Closing an energy window from both sides: 8 electrons in 8 orbitals of Cr(CH₂)Cl₄ with its Cr–C bond stretched to 2.15 Å

Cr(CH₂)Cl₄, square pyramidal at the metal, with its Cr–C bond stretched from 1.84 to 2.15 Å. Bond lengths in Å: Cr–Cl5, Cr–Cl6, Cr–Cl7, Cr–Cl8 2.20. We keep 8 electrons in 8 delocalized RHF/def2-SVP orbitals, named by their main parts, and freeze the other 92. Filled in the mean field: 1 = σ(Cr–Cl5) + σ(Cr–Cl6) + σ(Cr–Cl7) + σ(Cr–Cl8), 2 = σ(Cr–Cl5) + σ(Cr–Cl6) − σ(Cr–Cl7) − σ(Cr–Cl8), 3 = σ(Cr–Cl5) − σ(Cr–Cl6), 4 = σ(Cr–Cl7) − σ(Cr–Cl8). Empty: 5 = dx²−y²(Cr) − p(Cl5) + p(Cl6) − p(Cl7) + p(Cl8), 6 = dyz(Cr), 7 = dxy(Cr), 8 = s(Cr).

H = Σ h_pq E_pq + ½ Σ (pq|rs)(E_pq E_rs − δ_qr E_ps), where E_pq = a_p†a_q + b_p†b_q, and a and b annihilate up and down electrons. Our bounds are for this finite model, defined by these rounded integrals, with h_pq = h_qp, (pq|rs) = (qp|rs) = (rs|pq) and all others zero. Repulsion integrals under 10 were replaced by their mean field. All energies are in millihartree.
h11 = −2659, h22 = −2783, h33 = −2467, h44 = −2410, h55 = −2357, h66 = −2749, h77 = −2846, h88 = −1897, h12 = −51, h15 = 107, h18 = −123, h25 = 318, h28 = 38, h36 = −168, h58 = −26
(11|11) = 318, (11|22) = 324, (11|33) = 323, (11|44) = 276, (11|55) = 313, (11|66) = 339, (11|77) = 343, (11|88) = 273, (22|22) = 410, (22|33) = 291, (22|44) = 330, (22|55) = 386, (22|66) = 447, (22|77) = 472, (22|88) = 319, (33|33) = 366, (33|44) = 223, (33|55) = 305, (33|66) = 323, (33|77) = 313, (33|88) = 255, (44|44) = 362, (44|55) = 274, (44|66) = 277, (44|77) = 300, (44|88) = 268, (55|55) = 400, (55|66) = 468, (55|77) = 482, (55|88) = 308, (66|66) = 664, (66|77) = 624, (66|88) = 364, (77|77) = 686, (77|88) = 368, (88|88) = 277
(12|12) = 48, (13|13) = 126, (14|14) = 69, (15|15) = 38, (18|18) = 22, (23|23) = 35, (24|24) = 104, (25|25) = 111, (26|26) = 12, (28|28) = 19, (35|35) = 51, (36|36) = 24, (38|38) = 12, (45|45) = 35, (48|48) = 24, (56|56) = 15, (58|58) = 19, (67|67) = 25, (78|78) = 12
(11|12) = 23, (11|25) = −32, (11|36) = 12, (22|15) = −44, (22|18) = 28, (22|25) = −98, (22|28) = −13, (22|36) = 43, (22|58) = 16, (33|12) = 56, (33|15) = 35, (33|25) = −21, (33|28) = −21, (33|58) = −29, (44|12) = −52, (44|15) = −44, (44|28) = 19, (44|36) = 19, (44|58) = 33, (55|12) = 32, (55|15) = −30, (55|18) = 28, (55|25) = −117, (55|28) = −21, (55|36) = 42, (66|12) = 49, (66|15) = −53, (66|18) = 64, (66|25) = −186, (66|28) = −32, (66|36) = 84, (77|12) = 36, (77|15) = −61, (77|18) = 65, (77|25) = −197, (77|28) = −37, (77|36) = 79, (88|15) = −24, (88|18) = 23, (88|25) = −61, (88|28) = −10, (88|36) = 29
(12|15) = 21, (12|25) = −26, (12|28) = −14, (12|58) = −24, (13|16) = −20, (13|23) = 65, (13|26) = −11, (13|35) = 73, (13|38) = −25, (13|56) = −17, (14|24) = −84, (14|45) = −45, (14|48) = −28, (15|18) = −12, (15|25) = 30, (15|28) = −11, (15|36) = −21, (15|58) = −18, (16|23) = −10, (16|35) = −15, (18|25) = −38, (18|36) = 15, (23|35) = 37, (23|38) = −14, (23|56) = −10, (24|45) = 55, (24|48) = 35, (25|28) = 23, (25|36) = −39, (26|35) = −10, (35|38) = −21, (45|48) = 25

We want a narrow window on the energy E of the lowest singlet. Is the lower bound or the trial state more at fault? The variational 2-RDM (two-electron reduced density matrix) lower bound, or bootstrap, is a semidefinite program. Its unknowns are the one- and two-body moments (expectation values), and it minimizes ⟨H⟩ under conditions that the true state meets. The moments that it finds, the minimizer, need not be those of any state. They can be taken real, and averaged over spin rotations and the changes of orbitals' signs that leave H unchanged. We start with the sum rules ⟨N⟩ = 8, ⟨E_pq N⟩ = 8⟨E_pq⟩ and ⟨S²⟩ = 0, and with ⟨O†O⟩ ≥ 0 for every O that removes two electrons (the P condition), adds two (Q) or moves one (G). At each step we try further conditions, going on to larger ones, up to a limit, if none gains much. We shortlist them by their results, and from that list keep the cheapest that gains at least nine tenths as much as the best. We then try some larger trial states, and take the smallest that would gain more than that condition did. As if full CI were out of reach, we allow at most 1499 coefficients.

For orbital 1, say, α1 = a1†a1, β1 = b1†b1, α1′ = 1 − α1, n1 = E11, m1 = 2 − n1, S1 is its spin, and z1, s1 and d1 project on zero, single and double occupation. A configuration lists the number of electrons in each orbital. The upper bound comes from a cheap configuration-interaction (CI) trial state, here CI in the configurations 22220000, 20222000, 21121100, 11221001, 22022000, 11222000, 22202000 and 02222000, at −12907.898. Its main configurations, with their weights rounded down, are 22220000 96.8%, 20222000 1.6%, 21121100 0.60%, 11222000 0.25%, 22022000 0.25%, 11221001 0.23%. We start from the minimizer's likeliest configuration, and add others, now and later, in order of their gains in perturbation theory. Numbers are computed in floating point unless they are called proved. Proved bounds are rounded outwards. Unproved energies and gains can be off by 1 in their last digit, as we round them so that they add up. Working uses the printed numbers, an expectation value given without working uses the unrounded moments, and a 0 may be a small number rounded.

Step 1. P, Q and G give −12919.399, which leaves a gap of 11.501. We show a few of the moments, rounded, in units of 10⁻⁴. We mostly pick ones that differ a lot from the trial state's, or that a test below depends on.
moment | meaning | trial state | minimizer
d8 | s(Cr) doubly occupied | 0 | 28
m3 | holes in orbital 3 | 111 | 333
n6 | electrons in dyz(Cr) | 60 | 306
z4 | orbital 4 empty | 10 | 36
S4·S7 | spin correlation of orbital 4 and dxy(Cr) | 0 | −12
S5·S8 | spin correlation of orbital 5 and s(Cr) | −11 | −30
E52 | an electron from orbital 2 to orbital 5 | 0 | 38
Against the trial state, the minimizer changes the terms of H that move no electrons by +18.47. Among the others, it saves most on moving an electron from orbital 2 to orbital 5 (−5.35), then two electrons from orbitals 1 and 3 to orbital 5 and dyz(Cr) (−3.39), then two electrons from orbitals 2 and 3 to orbital 5 and dyz(Cr) (−3.15).
With K = n5 + n6 + n7 + n8 electrons excited, ⟨K(K − 1)⟩/⟨K⟩ would be 1 for double excitations alone. It is 1.00 in the trial state and 1.49 in the minimizer, whose excitations come in larger bunches.

Erdahl's T1 condition is ⟨O†O + OO†⟩ ≥ 0 for any sum O of products of three annihilators. The three-body terms cancel. T2 is like T1, but for products of a creator followed by two annihilators. The negative eigenvalues of the whole T1 matrix, over spin orbitals, add up to −1208 in those units, with most weight on products of the orbitals 348 (7%), 356 (6%), 248 (5%) and 366 (5%). Those of T2 add up to −5530, led by 3†25 (3%), 5†36 (3%), 2†35 (3%) and 2†36 (3%).

To find the numbered tests, we scan thousands of simple inequalities at the minimizer, and pick a few that it breaks, favouring short ones with a large estimated gain.

(1) The spin of s(Cr) can't pair fully with orbitals 1 and 5 at once. They have spin j ≤ 1, and its product with a spin ½ is at least −(j + 1)/2. So S8·(S1 + S5) ≥ −s8.
⟨s8 + S1·S8 + S5·S8⟩ = 31 + (−20) + (−30) = −19, which is impossible. The trial state gives 0.

(2) X = β4′ + α6 + α7 − α4′ takes integer values, so X(X − 1) ≥ 0.
⟨½X(X − 1)⟩ = ⟨α4′ − α4′β4′ − α4′α6 + β4′α6 − α4′α7 + β4′α7 + α6α7⟩ = 42 − 36 − 3 + 1 − 17 + 9 + 0 = −4, which is impossible. The trial state gives 0.

T2′ extends T2 by letting each of its two squares add its own single annihilators, on any of the same orbitals, to O. Braces limit O to some orbitals. Three sets in braces give the orbitals for each of O's three factors. We can ask that a few orbitals have a positive reduced density matrix, with only the electron numbers and spins that the other orbitals can complete. Its higher moments are new unknowns, shared with any other condition on those orbitals.
A condition's cost is its number of Lagrange multipliers: one for an equation or inequality, and r(r + 1)/2 for each spin block with r rows, which makes 6304 for P, Q and G. Its least eigenvalue is that of its matrix at the current minimizer, in the moments' units, with a row for each distinct product of operators. Its gain is the rise in the bound when we add it and solve again. A density matrix has a row for each allowed state. Higher moments are chosen to make the least eigenvalue as large as possible, even where kept conditions share them.
To search for good orbitals for a type of condition, we estimate the gains of many choices, solve with up to three of the most promising, and list the best. Other candidates may just take the orbitals of a numbered test. In all we solve with 16 conditions, and list 9.
condition | cost | least eigenvalue | gain
(1) alone | 1 | – | 0.051
density matrix of {1,5,8} | 105 | −0.81 | 0.110
density matrix of {4,6,7} | 105 | −0.21 | 0.042
T2′ on {1,2,3}†{6}{2,3,6} | 297 | −13 | 0.045
T2 on {2,3,5}†{3,6}{3,5,6} | 345 | −21 | 0.118
T1 on {5,6}{6,8}{1,2,3,6} | 380 | −19 | 0.229
T2′ on {1,2,3,5}†{3,6}{5,6} | 819 | −26 | 0.160
T1 on {1,2,3,5,8} | 875 | −29 | 0.328
T1 on {3,6}{2,3,5}{1,2,5,6,8} | 925 | −39 | 0.625
We keep T1 on {3,6}{2,3,5}{1,2,5,6,8}, and the gap falls to 10.876.

We can also lower the upper bound. The trial state has 10 coefficients, one for each spin-adapted configuration, and we try some with more.
trial state | coefficients | fall in energy
the same CI with 12121100, 22201001, 20221001, 22120100, 22021001, 12120101, 22200002 and 22020200 added | 20 | 6.846
multireference CISD (up to two electrons moved from 22220000 or 20222000) | 261 | 8.232
CI with at most two singly occupied orbitals | 630 | −2.177
CISDTQ (up to four electrons moved from 22220000) | 1195 | 8.542
We move to the same CI with 12121100, 22201001, 20221001, 22120100, 22021001, 12120101, 22200002 and 22020200 added, at −12914.744, and the gap falls to 4.030.

Step 2.
moment | meaning | trial state | minimizer
n6 | electrons in dyz(Cr) | 201 | 291
n7 | electrons in dxy(Cr) | 0 | 36
z4 | orbital 4 empty | 23 | 35
m4n8 | holes in orbital 4 times electrons in s(Cr) | 32 | 84
E52 | an electron from orbital 2 to orbital 5 | 105 | 47
⟨K(K − 1)⟩/⟨K⟩ is 1.32, against 0.91 in the trial state.

The negative eigenvalues of T1 add up to −578, led by 348 (12%), 257 (7%), 248 (6%) and 255 (6%). Those of T2 add up to −3227, led by 3†25 (3%), 3†15 (3%), 5†48 (3%) and 2†35 (2%).

(3) X = α1′ + β4′ + α7 − α8 takes integer values, so X(X − 1) ≥ 0.
⟨½X(X − 1)⟩ = ⟨α8 + α1′β4′ + α1′α7 − α1′α8 + β4′α7 − β4′α8 − α7α8⟩ = 41 + 3 + 4 − 23 + 1 − 20 − 13 = −7, which is impossible. The trial state gives 8.5. Mixing in 7/15.5 ≈ 45% of the trial state would repair it, so alone it can close at most that much of the gap.

(4) W = 3 S4·S6 + 2 S4·S7 vanishes unless orbital 4 has an unpaired electron. If only orbital 6 has one too, W ≥ −9/4, and if only 7 has, W ≥ −3/2. If both have, W is 5/4 in the quartet and −5/4 ± ½√7 in the doublets. So, rounding down, W ≥ −(21/8) s4.
⟨(21/8) s4 + 3 S4·S6 + 2 S4·S7⟩ = (21/8)(12) + 3(−11) + 2(−7) = −15.5, which is impossible. The trial state gives 0.

We solve with 17 conditions, and list 9. From a long list like this one we also drop some at random, but never the best of all.
condition | cost | least eigenvalue | gain
(4) alone | 1 | – | 0.031
(3) alone | 1 | – | 0.028
density matrix of {1,2,4} | 105 | −0.65 | 0.074
T1 on {1,2,3,5,8} | 875 | −13 | 0.149
density matrix of {2,4,5,8} | 945 | −0.35 | 0.389
T1 on {1,5,8}{2,5,8}{3,6,7} | 1074 | −8.6 | 0.281
T2 on {1,2,3,6}†{3,6}{1,2,6} | 1200 | −14 | 0.119
T2 on {1,2,5,8}†{1,2,5}{1,5,8} | 1896 | −8.1 | 0.167
T1 on {1,2,3,5,6,8} | 2695 | −18 | 0.540
We keep T1 on {1,2,3,5,6,8}, and the gap falls to 3.490.

trial state | coefficients | fall in energy
the same CI with 02220002 and 20220002 added | 22 | 0.389
CI with a fixed number of electrons in each group of orbitals (2 in {1,8}, 2 in {2,5}, 2 in {3,6}, 2 in {4,7}) | 150 | −9.977
multireference CISD (up to two electrons moved from 22220000, 20222000 or 21121100) | 560 | 1.618
CISDTQ (up to four electrons moved from 22220000) | 1195 | 1.696
We move to multireference CISD (up to two electrons moved from 22220000, 20222000 or 21121100), at −12916.362, and the gap falls to 1.872.

Step 3.
moment | meaning | trial state | minimizer
n7 | electrons in dxy(Cr) | 0 | 39
z4 | orbital 4 empty | 24 | 36
m2n7 | holes in orbital 2 times electrons in dxy(Cr) | 0 | 60
S2·S4 | spin correlation of orbital 2 and orbital 4 | 0 | 6
E52 | an electron from orbital 2 to orbital 5 | 49 | 51
Against the trial state, the minimizer changes the terms of H that move no electrons by +4.55. Among the others, it saves most on moving an electron from orbital 2 to orbital 5 (−1.28), then two electrons from orbitals 2 and 3 to orbital 5 and dyz(Cr) (−0.83), then a pair from orbital 4 to s(Cr) (−0.74).
⟨K(K − 1)⟩/⟨K⟩ is 1.18, against 0.94 in the trial state.

The negative eigenvalues of T1 add up to −299, led by 348 (16%), 257 (14%), 248 (10%) and 148 (7%). Those of T2 add up to −1852, led by 5†48 (5%), 2†25 (3%), 8†58 (3%) and 2†35 (3%).

(5) The spin of orbital 2 can couple to orbital 4 only while that holds one electron, and S2·S4 is −¾ in a singlet and ¼ in a triplet. So S2·S4 ≤ ¼ s4.
⟨¼ s4 − S2·S4⟩ = ¼(11) − 6 = −3.25, which is impossible. The trial state gives 0.

(6) W = 3 S4·S7 + 2 S4·S6 vanishes unless orbital 4 has an unpaired electron. If only orbital 7 has one too, W ≥ −9/4, and if only 6 has, W ≥ −3/2. If both have, W is 5/4 in the quartet and −5/4 ± ½√7 in the doublets. So, rounding down, W ≥ −(21/8) s4.
⟨(21/8) s4 + 3 S4·S7 + 2 S4·S6⟩ = (21/8)(11) + 3(−8) + 2(−11) ≈ −17.1, which is impossible. The trial state gives 0.

Three-positivity is ⟨O†O⟩ ≥ 0 for every O with terms of degree one and three, with the three-body moments as new unknowns.
We solve with 10 conditions, and list 7.
condition | cost | least eigenvalue | gain
(6) alone | 1 | – | 0.045
(5) for every choice of orbitals | 56 | – | 0.036
T2′ on {4}†{4}{1,2,5,6,8} | 268 | −10 | 0.177
(6) for every choice of orbitals | 336 | – | 0.057
T1 on {4,7}{2,5,8}{1,2,5,8} | 543 | −12 | 0.268
density matrix of {2,4,5,8} | 945 | −0.38 | 0.456
three-positivity on {4,6,7} | 1094 | −2.2 | 0.072
We keep the density matrix of {2,4,5,8}, and the gap falls to 1.416.

trial state | coefficients | fall in energy
the same CI with 12202001, 12022001 and 22002002 added | 563 | 0.038
the same CI with 12202001, 12022001, 22002002, 12020201, 11202002, 10022201, 12201002 and 02202002 added | 568 | 0.066
CISDT (up to three electrons moved from 22220000) | 569 | −0.229
CISDTQ (up to four electrons moved from 22220000) | 1195 | 0.078
The condition gained more, so the trial state stays.

Step 4.
moment | meaning | trial state | minimizer
n6 | electrons in dyz(Cr) | 222 | 264
n7 | electrons in dxy(Cr) | 0 | 22
z4 | orbital 4 empty | 24 | 29
S4·S6 | spin correlation of orbital 4 and dyz(Cr) | 0 | −7
E52 | an electron from orbital 2 to orbital 5 | 49 | 48
⟨K(K − 1)⟩/⟨K⟩ is 1.10, against 0.94 in the trial state.

The negative eigenvalues of T1 add up to −94, led by 257 (8%), 227 (8%), 248 (7%) and 127 (6%). Those of T2 add up to −966, led by 2†35 (4%), 2†25 (3%), 5†26 (3%) and 2†15 (3%).

(7) The spin of orbital 4 can't pair fully with dyz(Cr) and dxy(Cr) at once. They have spin j ≤ 1. So S4·(S6 + S7) ≥ −s4.
⟨s4 + S4·S6 + S4·S7⟩ = 6 + (−7) + (−2) = −3, which is impossible. The trial state gives 0.

We solve with 10 conditions, and list 7.
condition | cost | least eigenvalue | gain
(7) alone | 1 | – | 0.018
T1 on {4}{1,2,5}{2,5,8} | 126 | −2.6 | 0.046
(7) for every choice of orbitals | 168 | – | 0.023
T1 on {4,7}{2,5,8}{1,2,5,8} | 543 | −2.6 | 0.053
density matrix of {1,2,5,8} | 945 | −0.11 | 0.341
three-positivity on {4,6,7} | 1094 | −1.1 | 0.025
density matrices of {1,2,4,5} and {1,2,5,8} | 1890 | −0.11 | 0.350
We keep the density matrix of {1,2,5,8}, and the gap falls to 1.075.

trial state | coefficients | fall in energy
the same CI with 12202001, 12022001 and 22002002 added | 563 | 0.038
the same CI with 12202001, 12022001, 22002002, 12020201, 11202002, 10022201, 12201002 and 02202002 added | 568 | 0.066
CISDTQ (up to four electrons moved from 22220000) | 1195 | 0.078
The condition gained more, so the trial state stays.

Step 5. The unit is now 10⁻⁵.
moment | meaning | trial state | minimizer
d7 | dxy(Cr) doubly occupied | 0 | 17
n7 | electrons in dxy(Cr) | 0 | 126
S3·S7 | spin correlation of orbital 3 and dxy(Cr) | 0 | −81
E52 | an electron from orbital 2 to orbital 5 | 486 | 525
E52E63 | electrons from orbital 2 to orbital 5 and from orbital 3 to dyz(Cr) | 17704 | 18708
Against the trial state, the minimizer changes the terms of H that move no electrons by +3.19. Among the others, it saves most on moving an electron from orbital 2 to orbital 5 (−0.84), then two electrons from orbitals 2 and 3 to orbital 5 and dyz(Cr) (−0.74), then a pair from orbital 2 to orbital 5 (−0.48).

The negative eigenvalues of T1 add up to −355, led by 137 (17%), 237 (16%), 255 (8%) and 227 (8%). Those of T2 add up to −5383, led by 2†35 (6%), 3†25 (5%), 3†35 (4%) and 2†25 (4%).

(8) X = α3′ + α4′ + β7 − α7 takes integer values, so X(X − 1) ≥ 0.
⟨½X(X − 1)⟩ = ⟨α7 + α3′α4′ − α3′α7 + α3′β7 − α4′α7 + α4′β7 − α7β7⟩ = 63 + 1 − 63 + 9 − 5 + 0 − 17 = −12, which is impossible. The trial state gives 0.7.

Doublet or quartet limits O to that spin.
We solve with 15 conditions, and list 9.
condition | cost | least eigenvalue | gain
density matrix of {3,4,7} | 105 | −0.64 | 0.005
(8) for every choice of orbitals | 168 | – | 0.004
density matrix of {2,3,5,6} | 945 | −1.2 | 0.071
density matrices of {1,2,4,5} and {1,2,5,8} | 1890 | −0.26 | 0.009
three-positivity on {2,3,5,6} | 5732 | −23 | 0.032
T2′ on {1,2,3,5,6} | 10455 | −79 | 0.108
quartet T2 on {1,2,3,5,6,8}†{1,3,4,5,6,7,8}{2,3,4,5,6,7,8} | 14196 | −59 | 0.196
T2 on {2,3,5,6,8}†{1,2,3,5}{1,2,3,5,6,8} | 15365 | −82 | 0.174
T2′ on {1,2,3,5,6,8}†{1,2,5,6,8}{2,3,5,6,8} | 27531 | −197 | 0.578
The last addition has cut the gain of the density matrices of {1,2,4,5} and {1,2,5,8} from 0.350 to 0.009. We keep T2′ on {1,2,3,5,6,8}†{1,2,5,6,8}{2,3,5,6,8}, and the gap falls to 0.497.

trial state | coefficients | fall in energy
the same CI with 12202001, 12022001 and 22002002 added | 563 | 0.038
the same CI with 12202001, 12022001, 22002002, 12020201, 11202002, 10022201, 12201002 and 02202002 added | 568 | 0.066
CISDTQ (up to four electrons moved from 22220000) | 1195 | 0.078
The condition gained more, so the trial state stays.

Step 6.
moment | meaning | trial state | minimizer
n7 | electrons in dxy(Cr) | 0 | 157
z4 | orbital 4 empty | 238 | 277
S4·S7 | spin correlation of orbital 4 and dxy(Cr) | 0 | −72
E52 | an electron from orbital 2 to orbital 5 | 486 | 542
E52E63 | electrons from orbital 2 to orbital 5 and from orbital 3 to dyz(Cr) | 17704 | 18044

The negative eigenvalues of T1 add up to −50, led by 247 (33%), 158 (20%), 127 (7%) and 457 (7%). Those of T2 add up to −823, led by 4†47 (8%), 8†47 (5%), 2†25 (4%) and 7†57 (3%).

(9) The spin of dxy(Cr) can couple to orbital 4 only while that holds one electron. So S4·S7 ≥ −¾ s4.
⟨¾ s4 + S4·S7⟩ = ¾(66) + (−72) = −22.5, which is impossible. The trial state gives 0.

We solve with 8 conditions, and list 7.
condition | cost | least eigenvalue | gain
(9) alone | 1 | – | 0.010
density matrix of {4,7} | 15 | −3.7 | 0.010
density matrices of {1,4,7}, {4,5,7}, {4,6,7} and {4,7,8} | 420 | −0.99 | 0.016
three-positivity on {1,2,4,7} | 5732 | −7.8 | 0.011
T2 on {1,2,4,5,8}†{1,4,8}{2,4,5,7,8} | 10345 | −16 | 0.015
quartet T2 on {1,2,3,5,6,8}†{1,3,4,5,6,7,8}{2,3,4,5,6,7,8} | 14196 | −7.0 | 0.021
all of T1 | 15792 | −8.2 | 0.007
We keep quartet T2 on {1,2,3,5,6,8}†{1,3,4,5,6,7,8}{2,3,4,5,6,7,8}, and the gap falls to 0.476.

trial state | coefficients | fall in energy
the same CI with 12202001, 12022001 and 22002002 added | 563 | 0.038
the same CI with 12202001, 12022001, 22002002, 12020201, 11202002, 10022201, 12201002 and 02202002 added | 568 | 0.066
CISDTQ (up to four electrons moved from 22220000) | 1195 | 0.078
We move to the same CI with 12202001, 12022001 and 22002002 added, at −12916.400, and the gap falls to 0.438.

We stop here, as the conditions' gains have become small next to their total so far.

These six additions cost 47237. Leaving out each addition in turn would lose 0.000, 0.000, 0.190, 0.085, 0.403 and 0.021. So T1 on {1,2,3,5,6,8}, for one, could now be dropped. For comparison, with the last trial state, P, Q and G would leave 1.304 with all of T1 at a cost of 15792, or 0.155 with all of T2′ at a cost of 164856.

For the conditions that we kept, the Lagrange multipliers write H as a constant plus terms with nonnegative expectation values (a sum-of-squares certificate, too long to print). Rounding them and the trial state, checking in exact arithmetic and rounding the result outwards proves −12916.838 ≤ E ≤ −12916.399.
Evaluating the certificate in the trial state shows where the remaining gap is, rounded so as to add up: 0.021 in P, 0.043 in Q, 0.143 in G, 0.038 in the density matrix of {2,4,5,8}, 0.024 in the density matrix of {1,2,5,8}, 0.159 in T2′ on {1,2,3,5,6,8}†{1,2,5,6,8}{2,3,5,6,8} and 0.010 in quartet T2 on {1,2,3,5,6,8}†{1,3,4,5,6,7,8}{2,3,4,5,6,7,8}. The other conditions have under 0.001 each. Full CI, which is affordable here, gives −12916.450, so 0.050 of the gap is the trial state's own error.